A one-dimensional cluster A₂BC with contact forces

The real line holds two bosons A of mass 1, one particle B of mass 1 and one particle C of mass 1. H = Σpᵢ²/2mᵢ + Σgᵢⱼδ(xᵢ − xⱼ) over six pairs (ħ = 1), where g(AA) = −1, g(AB) = −1, g(AC) = −2 and g(BC) = 1. Is A₂BC stable, and where is the bottom E of its spectrum?

Decimal bounds, including those on the margin of stability, are rounded outwards (lower ones down, upper ones up). Percentages come from the printed bounds.

A pair of reduced mass μ has the cusp exp(−κ|x|), with κ = −μg: κ(AA) = 1 × 1/2 = 1/2, κ(AB) = 1 × 1/2 = 1/2, κ(AC) = 2 × 1/2 = 1 and κ(BC) = −1 × 1/2 = −1/2. So A₂ is bound at −½ × 1/2 × 1 = −1/4, AB is bound at −½ × 1/2 × 1 = −1/4 and AC is bound at −½ × 1 × 2 = −1.

Hall–Post: the internal kinetic energy is the sum of the pairs' relative ones with weights (mᵢ + mⱼ)/4, and each weight divides that pair's energy. Dropping the BC repulsion leaves E ≥ −(1/4)/(1/2) − 2 × (1/4)/(1/2) − 2 × 1/(1/2) = −11/2 = −5.5000.

Barta: E is at least the least Hψ/ψ of any positive ψ. The product ψ of the six cusps cancels every δ, and decays in each gap at the rate a = Σκ of the pairs spanning it. With vᵢ = −∂ᵢ ln ψ/mᵢ, the six orderings up to reflection have
ordering | a | v | Hψ/ψ = −Σ½mv² | probability
AABC | 2, 3, 3/2 | −2, −1, 3/2, 3/2 | −2 − 1/2 − 9/8 − 9/8 = −19/4 | 2/43
AACB | 2, 3, 1/2 | −2, −1, 5/2, 1/2 | −2 − 1/2 − 25/8 − 1/8 = −23/4 | 6/43
ABAC | 2, 3/2, 3/2 | −2, 1/2, 0, 3/2 | −2 − 1/8 − 9/8 = −13/4 | 4/43
ABCA | 2, 3/2, 2 | −2, 1/2, −1/2, 2 | −2 − 1/8 − 1/8 − 2 = −17/4 | 3/43
ACAB | 2, 3/2, 1/2 | −2, 1/2, 1, 1/2 | −2 − 1/8 − 1/2 − 1/8 = −11/4 | 12/43
BAAC | 1/2, 3/2, 3/2 | −1/2, −1, 0, 3/2 | −1/8 − 1/2 − 9/8 = −7/4 | 16/43
The least value, in AACB, proves E ≥ −23/4 = −5.7500. The probabilities go as 1/Πa, and averaging gives E ≤ −523/172 ≤ −3.0406.

The v need not be a gradient. Squaring ∂ᵢ + mᵢvᵢ proves E ≥ −max Σ½mv² whenever the separation speeds of two neighbours, before and after their exchange, add up to at least −2g: 2 for AA, 2 for AB, 4 for AC and −2 for BC. The optimum rounds to this, with v reversed and negated in mirror images.
ordering | v | Σ½mv²
AABC | −1.73, −0.73, 1.47, 0.99 | 3.3334
AACB | −1.62, −0.62, 1.89, 0.37 | 3.3589
ABAC | −1.88, 0.16, −0.04, 1.78 | 3.365
ABCA | −1.79, 0.54, −0.46, 1.72 | 3.33285
ACAB | −2.02, −0.21, 1.28, 0.95 | 3.3327
BAAC | −1.02, −1.06, −0.06, 2.13 | 3.35225
In ACAB, for instance, AC has 1.81 + 2.19 = 4 with CAAB, CA has 1.49 + 2.51 = 4 with AACB and AB has −0.33 + 2.33 = 2 with ACBA. Hence E ≥ −3.365.

For an upper bound, let the rate in a gap depend freely on the two groups that it separates: a = 1.9 for A–ABC, 0.74 for B–A₂C, 1.8 for C–A₂B, 2.7 for A₂–BC and 1.8 for AB–AC.
ordering | probability, rounded to sum to 1 | v | Σ½mv² | contacts Σga
AABC | 0.0722 | −1.9, −0.8, 0.9, 1.8 | 4.150 | −1.9 − 2.7 + 1.8 = −2.8
AACB | 0.1756 | −1.9, −0.8, 1.96, 0.74 | 4.320 | −1.9 − 5.4 + 0.74 = −6.56
ABAC | 0.1083 | −1.9, 0.1, 0, 1.8 | 3.430 | −1.9 − 1.8 − 3.6 = −7.3
ABCA | 0.1026 | −1.9, 0.1, −0.1, 1.9 | 3.620 | −1.9 + 1.8 − 3.8 = −3.9
ACAB | 0.2633 | −1.9, 0.1, 1.06, 0.74 | 2.646 | −3.8 − 3.6 − 0.74 = −8.14
BAAC | 0.2780 | −0.74, −1.06, 0, 1.8 | 2.456 | −0.74 − 1.8 − 3.6 = −6.14
The unrounded entries give E ≤ −3.2150, and sums of 3, 8 and 24 such functions, with identical particles told apart and then symmetrized, give −3.2416, −3.2574 and −3.2620 (1.3 s).

Against E ≤ −3.2620, relative gaps are 69% for Hall–Post, 76% for Barta and 2.6% for the unrounded v, whose bound is −3.3469 (20 ms). Dropping the BC repulsion lowers that to −3.825. Uncertified, the optimum's multipliers (and the trial state) give probability 0.230 (0.260) to ACAB, 0.218 (0.250) to BAAC and 0.229 (0.196) to AACB, the trial state's three likeliest orderings, while ⟨δ⟩ is 0.97 (0.97) for AA, 0.64 (0.61) for AB, 1.19 (1.18) for AC and 0.32 (0.41) for BC.

The same bound on the fragments gives thresholds of at least −2.8728 for B + A₂C, −5/4 for AB + AC, at least −1.1183 for A + ABC, −1 for C + A₂B and −1/4 for A₂ + BC. So A₂BC is stable, by at least 0.3892, or about 12% of |E|.